One hole at infinite repulsion on a graph of seven sites and nine bonds

Six electrons, at most one to a site, move with the hopping T for each spin, whose one-particle matrix is also called T. For this Hamiltonian H, enclose the lowest eigenvalue E₀, and compare it with the fully polarized states, for
  (a) T = −(3c₁†c₂ + 2c₁†c₃ + 2c₂†c₃ + 2c₃†c₄ + 2c₃†c₅ + 2c₃†c₆ + 2c₃†c₇ + 3c₄†c₇ + 3c₅†c₆ + h.c.)
  (b) T = (2c₁†c₂ + 3c₁†c₃ + 3c₂†c₃ + 3c₃†c₄ + 3c₃†c₅ + 3c₃†c₆ + 3c₃†c₇ + 2c₄†c₇ + 2c₅†c₆ + h.c.)
  (c) T = −(2c₁†c₂ + c₁†c₃ + c₂†c₃ + c₃†c₄ + c₃†c₅ + c₃†c₆ + c₃†c₇ + 2c₄†c₇ + 2c₅†c₆ + h.c.)
  (d) T = (c₁†c₂ + 2c₁†c₃ + 2c₂†c₃ + 2c₃†c₄ + 2c₃†c₅ + 2c₃†c₆ + 2c₃†c₇ + c₄†c₇ + c₅†c₆ + h.c.)

Bounds are rounded outwards (lower ones down, upper ones up). Percentages come from the rounded numbers as printed.

(a) Split a state by the hole's site. Each hop maps one part unitarily onto another, so by Cauchy–Schwarz the energy is at least that of one particle whose amplitudes are the parts' norms, with every hopping negative (Nagaoka). For a positive vector, the least ratio of image to vector bounds that matrix from below. The negative hoppings map (11, 11, 20, 11, 11, 11, 11) to (−73, −73, −132, −73, −73, −73, −73), so E₀ ≥ −73/11 ≥ −6.6364.

Among polarized electrons the hole moves with −T. For the hole's amplitudes x in a polarized state, xᵀ(4 − T)x = (1/4)(4x₁ + 3x₂ + 2x₃)² + (1/28)(7x₂ + 2x₃)² + (1/4)(2x₃ + 4x₄ + 3x₇)² + (1/28)(2x₃ + 7x₇)² + (1/4)(2x₃ + 4x₅ + 3x₆)² + (1/28)(2x₃ + 7x₆)² + (4/7)x₃², so no polarized state lies below −4.

Pair the electrons instead, in singlets (i,j) = (c†ᵢ↑c†ⱼ↓ + c†ⱼ↑c†ᵢ↓)/√2, and add up one pairing for each site of the hole:
hole | singlets | amplitude a
1 | (2,3)(4,7)(5,6) | 4
2 | (1,3)(4,7)(5,6) | 4
3 | (1,2)(4,7)(5,6) | 7
4 | (1,2)(3,7)(5,6) | 4
5 | (1,2)(3,6)(4,7) | 4
6 | (1,2)(3,5)(4,7) | 4
7 | (1,2)(3,4)(5,6) | 4
A hop moves one end of a singlet, and each loop of 2k sites by which two pairings differ gives their overlap a factor (−½)ᵏ⁻¹. The hops have the overlaps 1 on 1–2, 1–3, 2–3, 3–4, 3–5, 3–6, 3–7, 4–7, 5–6. So ⟨H⟩ = −2Σ |Tᵢⱼ|·overlap·aᵢaⱼ/Σ aᵢ² = −2(48 + 56 + 56 + 56 + 56 + 56 + 56 + 48 + 48)/145 = −192/29 ≤ −6.6206, and no ground state is fully polarized.

Hence −6.6364 ≤ E₀ ≤ −6.6206, a gap of 0.24% of the trial energy's depth below the spectrum's mean (at 0). Numerically (uncertified) E₀ ≈ −6.6235, so the lower bound has 82% of the slack.

(b) The negative hoppings map (7, 7, 15, 7, 7, 7, 7) to (−59, −59, −126, −59, −59, −59, −59), so E₀ ≥ −59/7 ≥ −8.4286.

Here −T already has only negative hoppings, so a polarized state is a ground state. The amplitudes (4, 4, 9, 4, 4, 4, 4) go to (−35, −35, −72, −35, −35, −35, −35), and ⟨H⟩ = −1488/177 = −496/59 ≤ −8.4067.

Hence −8.4286 ≤ E₀ ≤ −8.4067, a gap of 0.26% of the trial energy's depth below the spectrum's mean (at 0). Numerically E₀ ≈ −8.4162, so the lower bound has 57% of the slack.

(c) The negative hoppings map (14, 14, 23, 14, 14, 14, 14) to (−51, −51, −84, −51, −51, −51, −51), so E₀ ≥ −84/23 ≥ −3.6522.

For the hole's amplitudes x in a polarized state, xᵀ(2 − T)x = (1/2)(2x₁ + 2x₂ + x₃)² + (1/2)(x₃ + 2x₄ + 2x₇)² + (x₃ + x₅ + x₆)² + (x₅ + x₆)², so no polarized state lies below −2.

Pair the electrons instead:
hole | singlets | amplitude a
1 | (2,3)(4,7)(5,6) | 3
2 | (1,3)(4,7)(5,6) | 3
3 | (1,2)(4,7)(5,6) | 5
4 | (1,2)(3,7)(5,6) | 3
5 | (1,2)(3,6)(4,7) | 3
6 | (1,2)(3,5)(4,7) | 3
7 | (1,2)(3,4)(5,6) | 3
The hops have the overlaps 1 on 1–2, 1–3, 2–3, 3–4, 3–5, 3–6, 3–7, 4–7, 5–6. So ⟨H⟩ = −2(18 + 15 + 15 + 15 + 15 + 15 + 15 + 18 + 18)/79 = −288/79 ≤ −3.6455, and no ground state is fully polarized.

Hence −3.6522 ≤ E₀ ≤ −3.6455, a gap of 0.18% of the trial energy's depth below the spectrum's mean (at 0). Numerically E₀ ≈ −3.64575, so the lower bound has 96% of the slack.

(d) The negative hoppings map (9, 9, 20, 9, 9, 9, 9) to (−49, −49, −108, −49, −49, −49, −49), so E₀ ≥ −49/9 ≥ −5.4445.

Here −T already has only negative hoppings, so a polarized state is a ground state. The amplitudes (4, 4, 9, 4, 4, 4, 4) go to (−22, −22, −48, −22, −22, −22, −22), and ⟨H⟩ = −960/177 = −320/59 ≤ −5.4237.

Hence −5.4445 ≤ E₀ ≤ −5.4237, a gap of 0.38% of the trial energy's depth below the spectrum's mean (at 0). Numerically E₀ ≈ −5.4244, so the lower bound has 97% of the slack.